⁶²Zn in the p3/2–f5/2–p1/2 shell model with a surface delta force, spin 0

⁶²Zn is modelled as two protons and four neutrons outside an inert ⁵⁶Ni core, in the finite basis of the orbits 1p3/2, 0f5/2 and 1p1/2 at ε = 0, 0.8 and 1.1 MeV. They interact only through the surface delta force −4πA δ(Ω₁₂), with all radial integrals set to 1 and A = 0.4 MeV. Bound E, the lowest of the 216 levels with spin I = 0.

After allowing for any numerical error, bounds are rounded outwards (lower ones down, upper ones up). Gaps come from the printed numbers, and each set of other percentages is rounded to sum to 100%, counting any unlisted rest.

Diagonal elements of the interaction V, in MeV:
p3/2–p3/2, J = 0…3: −0.80, −0.48, −0.16, −0.48
p3/2–f5/2, J = 1…4: −1.44, −0.57, −0.30, −0.57 (T = 0) and 0, −0.14, 0, −0.46 (T = 1)
p3/2–p1/2, J = 1, 2: −0.80, −0.48 (T = 0) and 0, −0.32 (T = 1)
f5/2–f5/2, J = 0…5: −1.20, −0.65, −0.27, −0.37, −0.11, −0.57
f5/2–p1/2, J = 2, 3: −0.32, −0.80 (T = 0) and −0.48, 0 (T = 1)
p1/2–p1/2, J = 0, 1: −0.40, −0.40
Between J = 0 pairs in p3/2, f5/2, p1/2, V ≈ [−0.80, −0.98, −0.57; −0.98, −1.20, −0.69; −0.57, −0.69, −0.40].

Average over all determinants of protons (p3/2)², neutrons (p3/2)⁴. Pair counts times means of the unrounded V, isospin 0 then 1, are 5·(−0.480) + 10·(−0.267) for p3/2–p3/2. With Σε = 0, this centroid, taken without regard to spin, is −5.07.

H is the sum over 15 pairs of V + (ε₁ + ε₂)/5, whose lowest eigenvalues, with their (J, T), are at least −2.180 (0, 1), −2.173 (1, 0), −1.211 (1, 0) and −1.145 (2, 0). So E ≥ 15·(−2.180) ≥ −32.70. By Yang's bound one pair state holds at most 6·20/(2·24) = 5/2 pairs, so filling the multiplets gives E ≥ (15/2)·(−2.180) + (15/2)·(−2.173) ≥ −32.65.

Minimizing ⟨H⟩ over two-body density matrices that obey necessary conditions gives a lower bound. Coupled to good angular momentum, the matrix has 63 entries, with ⟨I²⟩ = 0 and ⟨T²⟩ ≥ 2. D, Q and G require ⟨O†O⟩ ≥ 0 for O = aa, a†a† and a†a, and T1 and T2 require ⟨O†O + OO†⟩ ≥ 0 for a†a†a† and a†a†a, in blocks labelled by the rank and isospin of O. Where a row's optimum clearly violates a block not yet imposed, one is named. The last row gives up isospin averaging, to fix exactly Z = 2 valence protons.
conditions | blocks, largest size | E ≥ | gap | violated eigenvalue | time
D | 10, 5 | −22.89 | 254% | G(1, 0): −0.93 | 30 ms
DQ | 20, 5 | −22.89 | 254% | G(1, 0): −0.93 | 40 ms
DG | 22, 8 | −13.27 | 63% | T2(3/2, 1/2): −0.11 | 0.1 s
DQG | 32, 8 | −13.27 | 63% | T2(3/2, 1/2): −0.11 | 0.1 s
+T1 | 45, 22 | −13.27 | 63% | T2(3/2, 1/2): −0.11 | 0.3 s
+T2 | 60, 66 | −11.17 | 21% | – | 1 s
+sharp Z | 64, 130 | −10.42 | 6.2% | – | 18 s
From above, diagonalization (4,206 states, 0.1 s) gives −10.11. So −10.42 ≤ E ≤ −10.11 MeV, with the lower bound from the +sharp Z row, whose own certificate isn't printed. Gaps to that upper bound are shares of 5.04 MeV, the trial state's gain below the centroid.

In the trial state, the DQG certificate's squares make up its gap of 3.16 MeV (G 53%, D 47%). Of its 12 G blocks, these matter most. Listed, from unrounded values, are the lowest eigenvalue at the DQ optimum, the MeV lost if the block is dropped, its squares' value in the trial state, and the main transitions in its leading square (where that is well determined).
block | eigenvalue | loss | value | transitions
(1, 0) | −0.93 | 2.3 | 0.06 | –
(3, 0) | −0.92 | 0.47 | 0.27 | 35% f5/2→f5/2, 33% f5/2→p3/2, 17% p3/2→f5/2
(1, 1) | −0.46 | 0.29 | 0.93 | 31% f5/2→p3/2, 22% f5/2→f5/2, 22% p1/2→p1/2
(2, 0) | −0.92 | 0.12 | 0.15 | 48% f5/2→p1/2, 35% p1/2→f5/2, 7% p1/2→p3/2
(2, 1) | −0.14 | 0.053 | 0.26 | 32% f5/2→p1/2, 25% p1/2→p3/2, 21% f5/2→p3/2

The orbits' occupations (uncertified), and the number of pairs in the fullest J = 0 isotriplet:
optimum | p3/2 | f5/2 | p1/2 | pairs
DQ | 1.90 | 3.18 | 0.93 | 10.00
DQG | 2.36 | 2.53 | 1.11 | 1.76
+T1 | 2.36 | 2.53 | 1.11 | 1.76
+T2 | 2.76 | 2.34 | 0.90 | 1.55
diagonalization | 2.96 | 2.21 | 0.82 | 1.96

The lowest level of each of these spins, with the same H, has these two lower bounds and upper bound:
I | DQG | +T2, proton number fixed exactly | E ≤
0 | −13.27 | −10.42 | −10.11
2 | −12.92 | −10.11 | −9.41
4 | −12.08 | −9.35 | −8.42
6 | −10.72 | −8.06 | −7.00
8 | −8.71 | −6.07 | −5.07
10 | −5.68 | −3.19 | −3.18
These figures can't order I = 2 against I = 0. Above the I = 0 level, I = 4 lies at 0.76 to 2.00, I = 6 lies at 2.05 to 3.42 and I = 8 lies at 4.04 to 5.35 MeV, and I = 10 lies above it too.